Weighted clusters for the spin-1/2 XXZ model on the simplex-decorated diamond lattice, J = (1, 1), Δ = −0.5

Spins 1/2 sit on the infinite diamond lattice with every site replaced by a fully connected group of sites, one for each of its bonds. Its 3D cell has eight sites (A1 to A8), and A4(1,0,0) is A4 shifted by (1,0,0) cells. Each cell's 16 bonds form two symmetry classes:
class 1, J₁ = 1: A1–A2, A1–A6, A1–A8, A2–A6, A2–A8, A3–A4, A3–A5, A3–A7, A4–A5, A4–A7, A5–A7, A6–A8 (making tetrahedra)
class 2, J₂ = 1: A1–A3, A2–A4(1,0,0), A5–A8(0,0,1), A6–A7(0,1,0) (making dimers)
H = Σ J (SˣᵢSˣⱼ + SʸᵢSʸⱼ + Δ SᶻᵢSᶻⱼ) counts each bond once, with Δ = −0.5 and ħ = 1. Bound the ground-state energy per site, e.

Bounds are rounded outwards (lower ones down, upper ones up), and a tiny safety margin can shift even round values. Gaps and percentages come from the printed numbers.

Let t₁, t₂ be the means of ⟨SˣSˣ + SʸSʸ⟩ over each class and z₁, z₂ those of ⟨SᶻSᶻ⟩ over each class. Then e = 1.5 t₁ + 0.5 t₂ − 0.75 z₁ − 0.25 z₂. One bond splits by its total Sᶻ, with levels −0.375, 0.625, −0.125. Term by term, e ≥ −2 × 0.375 = −0.7500.

Any state bounds e from above. These repeat a unit along the given cell vectors, perhaps with commuting or disjoint gates on top, so that interval arithmetic can evaluate them on the infinite lattice.
optimized unit | repeated by | e ≤
eight unentangled spins | (1,0,0) (0,1,0) (0,0,1) | −0.25 + 10⁻⁶
eight spins with 16 commuting gates exp(−iθSᶻSᶻ), one a bond, in local axes | (1,0,0) (0,1,0) (0,0,1) | −0.2814
one 16-site cluster | (1,0,0) (1,−1,1) (0,1,1) | −0.2802
one 16-site cluster joined by four 4-site gates | (1,0,0) (1,−1,1) (0,1,1) | −0.2866

For Anderson's cluster bound, spread one cell's total couplings, 12 for t₁, 4 for t₂, −6 for z₁ and −2 for z₂, over the matching terms in a cluster, to make an operator W. Averaged over its symmetry copies, ⟨W⟩ = 8e in the ground state, so e ≥ λ/8 for its lowest eigenvalue λ. The weights can be tuned, and other terms added with weights that cancel over equivalent places, since neither changes that average. These are six of 36 clusters tried with tuned weights, each the best trade-off of bound and simplicity in its size range, except V, picked as a weaker contrast:
I, A1 with its four neighbours: A1, A3, A2, A6, A8
II, A1 with three of its four neighbours and three further sites: A1, A2, A6, A8, A4(1,0,0), A5(0,0,−1), A7(0,1,0)
III, A1 with its four neighbours and four further sites: A1, A3, A2, A6, A8, A4, A5, A7, A4(1,0,0)
IV, a class-2 bond with its six neighbours and four further sites: A1, A3, A2, A6, A8, A4, A5, A7, A5(0,0,−1), A7(0,1,0), A6(0,−1,0), A8(0,0,1)
V, a class-1 triangle with three of its four neighbours and six further sites: A1, A2, A8, A3, A4(1,0,0), A5(0,0,−1), A4, A5, A3(1,0,0), A3(0,0,−1), A4(0,0,−1), A5(1,0,0)
VI, a class-1 bond with its four neighbours and eight further sites: A1, A2, A6, A8, A3, A4(1,0,0), A5(0,0,−1), A7(0,1,0), A4, A3(1,0,0), A5, A7, A5(1,0,0), A7(1,0,0)

The table has certified lower bounds on e, with the number of free weights in brackets. The gap is from a row's best bound to the best trial state's energy, relative to that energy's magnitude, 0.2866.
cluster | sites | bonds by class | equal weights | tuned weights | added pair terms | added four-site terms | gap | seconds
I | 5 | 6+1 | −0.3312 | −0.3220 (2) | none free | −0.3208 (3) | 12% | 0.1
II | 7 | 6+3 | −0.3179 | −0.3175 (2) | −0.3173 (4) | −0.3172 (29) | 11% | 0.5
III | 9 | 12+2 | −0.3197 | −0.3115 (16) | −0.3108 (32) | not run | 8.4% | 0.8
IV | 12 | 12+5 | −0.3148 | −0.3091 (8) | −0.3078 (24) | not run | 7.4% | 4
V | 12 | 12+3 | −0.3589 | −0.3436 (4) | −0.3429 (6) | not run | 20% | 1
VI | 14 | 18+4 | −0.3183 | −0.3068 (14) | −0.3059 (40) | not run | 6.7% | 28
On VI, tuned weights close 36% of the gap from −0.3183 and added pair terms 2.8%. The 9 sites of III beat the 12 of V by 0.0321.

Number the sites of VI from 1 to 14. Each row's terms share its weight evenly.
for | terms | equal weight | mean in a ground state of that W | tuned weight
t₁ | 1–2 | 2/3 | −0.109 | 1.527
t₁ | 1–3, 1–4, 2–3, 2–4 | 8/3 | −0.083 | 5.122
t₁ | 3–4 | 2/3 | −0.091 | 1.036
t₁ | 5–9, 6–10 | 4/3 | −0.085 | 0.964
t₁ | 5–11, 5–12, 6–13, 6–14 | 8/3 | −0.085 | 1.931
t₁ | 9–11, 9–12, 10–13, 10–14 | 8/3 | 0.022 | 0.946
t₁ | 11–12, 13–14 | 4/3 | 0.022 | 0.474
t₂ | 1–5, 2–6 | 2 | −0.403 | 2.909
t₂ | 3–8, 4–7 | 2 | −0.451 | 1.091
z₁ | 1–2 | −1/3 | −0.008 | −0.82
z₁ | 1–3, 1–4, 2–3, 2–4 | −4/3 | 0.002 | −2.693
z₁ | 3–4 | −1/3 | 0.001 | −0.511
z₁ | 5–9, 6–10 | −2/3 | 0.073 | −0.539
z₁ | 5–11, 5–12, 6–13, 6–14 | −4/3 | 0.073 | −1.08
z₁ | 9–11, 9–12, 10–13, 10–14 | −4/3 | 0.228 | −0.238
z₁ | 11–12, 13–14 | −2/3 | 0.228 | −0.119
z₂ | 1–5, 2–6 | −1 | −0.169 | −1.156
z₂ | 3–8, 4–7 | −1 | −0.202 | −0.844
Equal weights let t₁ be −0.109 on 1–2 but 0.022 on the equivalent 11–12. Tuning gives these two terms the weights 1.5 and 0.24, and both means become −0.099 in a mixture of the tuned W's lowest states. For total Sᶻ = 0, 1, 2, 3, 4, W's lowest levels are −2.4542, −2.4542, −2.4526, −2.4539, −2.4075, and no other sector goes below the least of them. With these rounded weights, interval Cholesky factorization proves W ≥ −2.4542, so e ≥ −0.3068.

That optimum still tells apart operators that the lattice makes equivalent. Added terms equalize the set below, the best of up to four tried, using five of the 26 further free weights.
added terms | mean beforehand | weight
Sᶻ₁Sᶻ₆, Sᶻ₂Sᶻ₅ | −0.017 | −0.034
Sᶻ₁Sᶻ₇, Sᶻ₁Sᶻ₈, Sᶻ₂Sᶻ₇, Sᶻ₂Sᶻ₈ | −0.023 | −0.428
Sᶻ₁Sᶻ₉, Sᶻ₂Sᶻ₁₀ | −0.009 | 0.247
Sᶻ₁Sᶻ₁₁, Sᶻ₁Sᶻ₁₂, Sᶻ₂Sᶻ₁₃, Sᶻ₂Sᶻ₁₄ | −0.009 | 0.511
Sᶻ₃Sᶻ₅, Sᶻ₄Sᶻ₅, Sᶻ₃Sᶻ₆, Sᶻ₄Sᶻ₆ | −0.018 | −0.175
Sᶻ₃Sᶻ₇, Sᶻ₄Sᶻ₈ | −0.026 | −0.121
The 18 earlier weights are now 1.594, 5.622, 1.204, 0.808, 1.616, 0.77, 0.386, 3.178, 0.822, −0.872, −3.098, −0.608, −0.376, −0.746, −0.199, −0.101, −1.587, −0.413. With this rounding, W ≥ −2.4490, so e ≥ −0.3062, a gain of 0.0006. The table's −0.3059 comes from a separate certificate, with all 40 free weights tuned to seven decimals.

The best lower bound is the table's entry for VI with added pair terms, whose certificate isn't printed. So −0.3059 ≤ e ≤ −0.2866, which is 0.0366 to 0.0559 below the unentangled state's −0.25. Diagonalizing 16 sites with periods (1,0,0) (1,−1,1) (0,1,1) gives an uncertified −0.3061, which the lower bound rules out for the infinite lattice.
uncertified mean | optimum of cluster VI | best trial state | difference × coefficient in e
t₁ | −0.1003 | −0.0998 | 0.0008
t₂ | −0.3749 | −0.3099 | 0.0325
z₁ | 0.0009 | 0.0008 | 0.0001
z₂ | −0.1310 | −0.0742 | −0.0142
The last column adds up to 0.0192, which differs from cluster VI's gap of 0.0193 owing to rounding.

Retuning cluster IV, without added terms, at other values of Δ gives these bounds, beside its uncertified means:
Δ | e ≥ | t₁ | t₂ | z₁ | z₂
−1.1 | −0.5501 | 0.00 | 0.00 | 0.25 | 0.25
−0.9 | −0.4501 | 0.00 | 0.00 | 0.25 | 0.25
−0.7 | −0.3501 | 0.00 | 0.00 | 0.25 | 0.25
−0.3 | −0.3267 | −0.11 | −0.39 | −0.02 | −0.14
−0.1 | −0.3487 | −0.11 | −0.38 | −0.03 | −0.14
0.3 | −0.4012 | −0.11 | −0.38 | −0.04 | −0.16
Used as a trial state at another Δ, the original ground state has energy e + (1.5 z₁ + 0.5 z₂)(Δ + 0.5), which can't be below that row's bound. Since e ≤ −0.2866, Δ = 0.3 gives 1.5 z₁ + 0.5 z₂ ≥ (−0.4012 + 0.2866)/0.8 ≥ −0.144 and Δ = −0.7 gives 1.5 z₁ + 0.5 z₂ ≤ (−0.3501 + 0.2866)/(−0.2) ≤ 0.318.